Testing eleven moments of four fermion modes

The c are fermion operators, and n = c†c. Does any state have these means?
  (a) ⟨n₁⟩ = 0.5, ⟨n₂⟩ = 0.4, ⟨n₃⟩ = 0.5, ⟨n₄⟩ = 0.6, ⟨n₁n₂⟩ = 0, ⟨n₁n₄⟩ = 0.1, ⟨n₂n₄⟩ = 0.4, ⟨n₁c†₃c₄⟩ = −0.3, ⟨n₃c†₁c₂⟩ = 0, ⟨c†₁c†₂c₄c₃⟩ = 0.2, ⟨c†₁c†₄c₃c₂⟩ = 0
  (b) ⟨n₁⟩ = 0.5, ⟨n₂⟩ = 0.55, ⟨n₃⟩ = 0.55, ⟨n₄⟩ = 0.9, ⟨n₁n₂⟩ = 0.05, ⟨n₁n₄⟩ = 0.05, ⟨n₂n₄⟩ = 0.35, ⟨n₁c†₃c₄⟩ = 0, ⟨n₃c†₁c₂⟩ = 0.2, ⟨c†₁c†₂c₄c₃⟩ = 0.3, ⟨c†₁c†₄c₃c₂⟩ = −0.25
  (c) ⟨n₁⟩ = 0.2, ⟨n₂⟩ = 0.6, ⟨n₃⟩ = 0.4, ⟨n₄⟩ = 0.7, ⟨n₁n₂⟩ = 0.1, ⟨n₁n₄⟩ = 0.1, ⟨n₂n₄⟩ = 0.4, ⟨n₁c†₃c₄⟩ = 0, ⟨n₃c†₁c₂⟩ = 0, ⟨c†₁c†₂c₄c₃⟩ = 0.1, ⟨c†₁c†₄c₃c₂⟩ = −0.2
  (d) ⟨n₁⟩ = 0.76, ⟨n₂⟩ = 0.56, ⟨n₃⟩ = 0.24, ⟨n₄⟩ = 0.44, ⟨n₁n₂⟩ = 0.36, ⟨n₁n₄⟩ = 0.36, ⟨n₂n₄⟩ = 0.04, ⟨n₁c†₃c₄⟩ = 0.12, ⟨n₃c†₁c₂⟩ = −0.08, ⟨c†₁c†₂c₄c₃⟩ = 0.12, ⟨c†₁c†₄c₃c₂⟩ = −0.24

(a) For A = x₁·n₁c₃ + x₂·c†₂c₄c₁ + x₃·n₃c₄ + x₄·c†₄c₂c₁ with real x, every state has ⟨A†A + AA†⟩ = xᵀMx ≥ 0 (the T2 condition). Here Mᵢⱼ is the real part of ⟨Oᵢ†Oⱼ + OⱼOᵢ†⟩, for the operators O in A. The given means are real, so the adjoint of each operator has the same mean:
  M₁₁ = ⟨n₁⟩; M₁₂ = ⟨c†₁c†₄c₃c₂⟩; M₁₃ = −⟨n₁c†₃c₄⟩; M₁₄ = −⟨c†₁c†₂c₄c₃⟩
  M₂₂ = ⟨n₂⟩ − ⟨n₁n₂⟩ + ⟨n₁n₄⟩ − ⟨n₂n₄⟩; M₂₃ = −⟨n₃c†₁c₂⟩; M₂₄ = 0
  M₃₃ = ⟨n₃⟩; M₃₄ = 0
  M₄₄ = ⟨n₄⟩ + ⟨n₁n₂⟩ − ⟨n₁n₄⟩ − ⟨n₂n₄⟩
With the given numbers, M = [[0.5, 0, 0.3, −0.2], [0, 0.1, 0, 0], [0.3, 0, 0.5, 0], [−0.2, 0, 0, 0.1]]. No principal 2 × 2 minor is negative. Completing squares,
  10xᵀMx = x₂² + (−2x₁ + x₄)² + (x₁ + 3x₃)² − 4x₃².

The squared forms are independent, so a negative coefficient makes xᵀMx negative for some x, and no state has these means. For example, A = 2n₁c₃ − n₃c₄ + 3c†₄c₂c₁ demands 4⟨n₁⟩ + ⟨n₃⟩ + 9⟨n₄⟩ + 9⟨n₁n₂⟩ − 9⟨n₁n₄⟩ − 9⟨n₂n₄⟩ + 4⟨n₁c†₃c₄⟩ − 12⟨c†₁c†₂c₄c₃⟩ ≥ 0, but 4·0.5 + 0.5 + 9·0.6 − 9·0.1 − 9·0.4 + 4·(−0.3) − 12·0.2 = −0.2.

(b) With the given numbers, M = [[0.5, −0.25, 0, −0.3], [−0.25, 0.2, −0.2, 0], [0, −0.2, 0.55, 0], [−0.3, 0, 0, 0.55]]. Completing squares,
  20xᵀMx = (1/11)(−4x₂ + 11x₃)² + (1/11)(−6x₁ + 11x₄)² + (1/308)(−55x₁ + 28x₂)² − (953/308)x₁².

No state has these means: A = 2n₁c₃ + n₃c₄ + 2c†₂c₄c₁ + c†₄c₂c₁ demands 4⟨n₁⟩ + 4⟨n₂⟩ + ⟨n₃⟩ + ⟨n₄⟩ − 3⟨n₁n₂⟩ + 3⟨n₁n₄⟩ − 5⟨n₂n₄⟩ − 4⟨n₁c†₃c₄⟩ − 4⟨n₃c†₁c₂⟩ − 4⟨c†₁c†₂c₄c₃⟩ + 8⟨c†₁c†₄c₃c₂⟩ ≥ 0, but 4·0.5 + 4·0.55 + 0.55 + 0.9 − 3·0.05 + 3·0.05 − 5·0.35 − 4·0.2 − 4·0.3 + 8·(−0.25) = −0.1.

(c) With the given numbers, M = [[0.2, −0.2, 0, −0.1], [−0.2, 0.2, 0, 0], [0, 0, 0.4, 0], [−0.1, 0, 0, 0.3]]. Completing squares,
  10xᵀMx = 4x₃² + 2(−x₁ + x₂)² + (1/3)(−x₁ + 3x₄)² − (1/3)x₁².

No state has these means: A = 2n₁c₃ + 2c†₂c₄c₁ + c†₄c₂c₁ demands 4⟨n₁⟩ + 4⟨n₂⟩ + ⟨n₄⟩ − 3⟨n₁n₂⟩ + 3⟨n₁n₄⟩ − 5⟨n₂n₄⟩ − 4⟨c†₁c†₂c₄c₃⟩ + 8⟨c†₁c†₄c₃c₂⟩ ≥ 0, but 4·0.2 + 4·0.6 + 0.7 − 3·0.1 + 3·0.1 − 5·0.4 − 4·0.1 + 8·(−0.2) = −0.1.

(d) With the given numbers, M = [[0.76, −0.24, −0.12, −0.12], [−0.24, 0.52, 0.08, 0], [−0.12, 0.08, 0.24, 0], [−0.12, 0, 0, 0.4]]. Completing squares,
  25xᵀMx = (1/10)(−3x₁ + 10x₄)² + (1/6)(−3x₁ + 2x₂ + 6x₃)² + (1/111)(−15x₁ + 37x₂)² + (2696/185)x₁².

No square has a negative coefficient, which proves nothing by itself. But the means are those of 3|1100⟩ + |1010⟩ + 3|1001⟩ − 2|0110⟩ + |0101⟩ + |0011⟩ (created in the order of the modes), of squared norm 25.